The 2pπ level of ClLi¹⁹⁺ at R = 0.6 bohr

An electron in ℝ³ has H = −½Δ − 17/r_A − 3/r_B in atomic units, with A and B fixed 0.6 apart. In ξ = (r_A+r_B)/0.6 and η = (r_B−r_A)/0.6, 2pπ has axial angular momentum m = 1, no node in ξ and no node in η. We enclose the 2pπ eigenvalue E.

Bounds are rounded outwards (lower ones down, upper ones up). Gaps and percentages come from the printed numbers, unless stated otherwise.

At R = 0 the level is the 2p state of charge 20, at −50. At large R, 2pπ becomes A's n = 2 parabolic state with n₁ = 0, n₂ = 0, at −289/8. The multipole series −289/8 − 3/R + 18/(289R³) estimates −40.837, without proof.

With E = −(50/9)p², 2r_Ar_B(H−E) splits into
X = −∂(ξ²−1)∂ + 1/(ξ²−1) + p²(ξ²−1) − 12ξ on ξ > 1 and Y = −∂(1−η²)∂ + 1/(1−η²) + p²(1−η²) − 8.4η on |η| < 1.
Let α be X's lowest eigenvalue, and β Y's lowest. Both grow with p, and they cancel at the p of 2pπ. So any p and λ with α ≥ λ ≥ −β prove E ≥ −(50/9)p², and the reverse inequalities prove the reverse.

For a lower bound take p = 2.72 and λ = −3.6, and put ν = 12/2p = 75/34 and x = 5.44(ξ−1). Expand in Laguerre functions, f = √x e^(−x/2) Σ cₖLₖ⁽¹⁾(x), whose squared norms go as the binomials C(k+1,1). X is the diagonal 10.88(k+1) − ν(ν−1) − 12, plus D†D with D = x d/dx + x/2 − 41/34, minus 2.72/(x+10.88). D†D is a sum of squares that link neighbouring k. The last term is −1/4 plus more squares, since f²x/(x+10.88) is the minimum of (f−d)² + xd²/10.88 over a second series d with coefficients dₖ. Dropping the squares that reach k ≥ 2 can only lower X + 3.6. It leaves a diagonal tail ≥ 21.3 and this form, exact in the proof and rounded here:
−0.4300c₀² + 20.90c₁² + (0.7059c₀ + 2c₁)² + 0.25(c₀ − d₀)² + 0.5(c₁ − d₁)² + 0.04596(d₀ − d₁)².
Gaussian elimination, here and below on the exact form, gives the pivots 0.296 (d₀), 0.107 (c₀), 0.525 (d₁), 6.78 (c₁). Each negative one counts an eigenvalue under λ, and with no negative pivot, α ≥ −3.6.

On series Σ (2l+1)uₗPₗ⁽¹⁾(η) of associated Legendre functions, Y − 3.6 has the form Σ C(l+1,2)[(2l+1)(l²+l−12)uₗ² + 8.4(l+2)(uₗ−uₗ₊₁)² + 7.3984(l+2)(l+3)(uₗ−uₗ₊₂)²/(2l+3)]. Dropping the squares that reach l ≥ 7 leaves a tail ≥ 44 and this symmetric 6×6 band matrix:
l | diagonal | to l+1 | to l+2 | pivot
1 | 12.96 | −25.2 | −17.76 | 13.0
2 | 99.41 | −100.8 | −63.41 | 50.4
3 | 518.5 | −252 | −148.0 | 131
4 | 1822 | −504 | −282.5 | 379
5 | 4504 | −882 | – | 1791
6 | 9354 | – | – | 7688
With no negative pivot, β ≥ 3.6 and E ≥ −(50/9)(2.72)² ≥ −41.11.

For an upper bound keep every square, but set the coefficients with k ≥ 2 or l ≥ 7 to zero, which can only raise α and β. At p = 2.7, λ = −3.6 and ν = 20/9, X + 3.6 gives
−0.5660c₀² + 20.47c₁² + (0.7222c₀ + 2c₁)² + 2(−0.2778c₁)² + 0.25(c₀ − d₀)² + 0.5(c₁ − d₁)² + 0.04630(d₀ − d₁)² + 0.1389d₁²,
which is about −0.044 at (d₀, c₀, d₁, c₁) = (3, 4, 0, 0), so α < −3.6. Y − 3.6 gives Σ C(l+1,2)[(2l+1)(l²+l−12)uₗ² + 8.4(l+2)(uₗ−uₗ₊₁)² + 7.29(l+2)(l+3)(uₗ−uₗ₊₂)²/(2l+3)], which is about −318 at (u₁, u₂, u₃, u₄, u₅, u₆) = (100, 42, 13, 4, 1, 0). So β < 3.6 and E < −40.50.

Keeping N Laguerre and L Legendre terms, and tuning p, gives these bounds on E. The spreads are the distances between the two bounds on α, and on β, at the true p.
N | L | α spread | β spread | lower | upper | gap/(−E) | time
0 | 0 | – | – | −126 | none | – | 6 ms
2 | 2 | 0.0006 | 8 | −92.1 | −36.3 | 136% | 6 ms
2 | 4 | 0.0006 | 0.8 | −44.0 | −40.7 | 8.1% | 7 ms
2 | 6 | 0.0006 | 0.006 | −40.906 | −40.882 | 0.059% | 7 ms
2 | 8 | 0.0006 | 1×10⁻⁵ | −40.8855 | −40.8834 | 0.0051% | 7 ms
3 | 8 | 7×10⁻⁶ | 1×10⁻⁵ | −40.883921 | −40.883853 | 0.00017% | 8 ms
4 | 10 | 2×10⁻⁷ | 9×10⁻⁹ | −40.88386061 | −40.88385993 | 1.7×10⁻⁶% | 7 ms
The first row, with no squares, solves 4p + 6/p − 36/p² = 18.65. With long cuts but one whole group of squares omitted, the bound is −68.6 without p²(1−η²) (68% too low), −56.1 without 8.4(1−η) (37% too low), −42.3 without D†D (3.5% too low) and −41.03 without the differences of the dₖ (0.36% too low). The estimate −40.837 was 0.11% too high.

Uncertified, the eigenfunctions of X and Y for 2pπ have ⟨ξ⟩ = 1.412, ⟨ξ²⟩ = 2.075, ⟨η⟩ = 0.642 and ⟨η²⟩ = 0.474. So ⟨1/r_A⟩ = (10/3)(1.412 + 0.642)/(2.075 − 0.474) = 4.28, ⟨1/r_B⟩ = (10/3)(1.412 − 0.642)/(2.075 − 0.474) = 1.60. Their unrounded values give ⟨−½Δ⟩ = 36.6 and, by the virial theorem, dE/dR = 7.2.

Stretching ClLi¹⁹⁺ in 2pπ, cuts that reach a gap of 0.01% before rounding give:
R | p | N | L | E
0.3 | 1.4 | 3 | 6 | [−44.358, −44.356]
0.6 | 2.7 | 2 | 7 | [−40.887, −40.883]
1 | 4.4 | 2 | 9 | [−39.072, −39.070]
1.5 | 6.5 | 2 | 10 | [−38.111, −38.107]
2.5 | 11 | 2 | 13 | [−37.323, −37.321]
5 | 21 | 2 | 18 | [−36.727, −36.724]